Frustrating spins 1 on a pair of butterflies linked at the wing tips

All 8 sites have spin s = 1. H = Σ J Sᵢ·Sⱼ over 12 bonds:
J = 4 on 1–2, 3–7, 4–8
J = 3 on 2–3, 2–4, 5–7, 5–8, 6–7, 6–8
J = x on 1–3, 1–4, 5–6
As x rises from 0, bound the first point x* at which the ground state's total spin changes.

Bounds are rounded outwards (lower ones down, upper ones up), and the intercepts and slopes of the states' lines are rounded up. Percentages come from the printed bounds.

Write H = A + xB. For x ≤ 0, Lieb–Mattis applies to the sublattices {1,3,4,5,6} and {2,7,8}, of spins 5×1 = 5 and 3×1 = 3, so S = 2. Let E be the lowest energy with S = 2, and F that of the other 8 sectors. Certified diagonalization (<0.1 s) gives, at x = 0:
S | multiplets | energy ≥ | slope ⟨B⟩ ≤
0 | 91 | −32.303 | 0.777
1 | 232 | −36.226 | 1.331
2 | 280 | −39.186 | 2.798
3 | 238 | −32.656 | 2.825
4 | 154 | −24.073 | 2.831
5 | 76 | −13.496 | 2.841
The 3 sectors left out have energy ≥ −0.926.

Split B into solvable pieces, with S(…) summing spins:
  S₁·S(3,4) ≥ −1×(2 + 1) = −3
  S₅·S₆ ≥ −1×(1 + 1) = −2
So B ≥ −3 − 2 = −5. By Weyl, F ≥ −36.226 − 5x while E's state at x = 0 gives E ≤ −39.185 + 2.798x, so x* ≥ 2.959/7.798 ≥ 0.379.

E and F are concave, so they lie above their chords and below their states' lines ⟨A⟩ + x⟨B⟩. The spin holds while one of E's lines is under F's chords, and has changed once one of F's lines is under E's chords. A coarse scan first finds the spin changed at x = 1.5, so start there.
x = 1.5: E ≥ −35.098 with line −39.03 + 2.623x, and F ≥ −35.34 (S = 1) with line −35.485 + 0.098x.
  −39.03 + 2.623x minus F's chord is −2.804 at 0 and 0.2445 at 1.5, so x* ≥ 1.5×2.804/3.0485 ≥ 1.379.
  −35.485 + 0.098x minus E's chord is 3.701 at 0 and −0.24 at 1.5, so x* ≤ 1.5×3.701/3.941 ≤ 1.409.
x = 1.4: E ≥ −35.3603 with line −39.0579 + 2.6413x, and F ≥ −35.3509 (S = 1) with line −35.5448 + 0.1386x.
  [0, 1.4] is safe: at worst, at 1.4, −35.360 < −35.351.
  −39.0579 + 2.6413x minus F's chord is −0.00918 at 1.4 and 0.24405 at 1.5, so x* ≥ 1.4 + 0.1×0.00918/0.25323 ≥ 1.4036.
  −35.5448 + 0.1386x minus E's chord is 0.00954 at 1.4 and −0.2389 at 1.5, so x* ≤ 1.4 + 0.1×0.00954/0.24844 ≤ 1.4039.

So 1.4036 ≤ x* ≤ 1.4039. The width is 0.021% of the lower end, and Weyl's bound reached 27% of that end. To first order in x, S = 1 would cross at (−36.226 + 39.186)/(2.798 − 1.331) ≈ 2.02. Classical spins start to cant near 1.20. Further diagonalization finds a ground state with S = 1 at x = 1.41 and 1.5; S = 0 at x = 3 and 4.5; S = 1 at x = 6; S = 2 at x = 9, 15 and 30.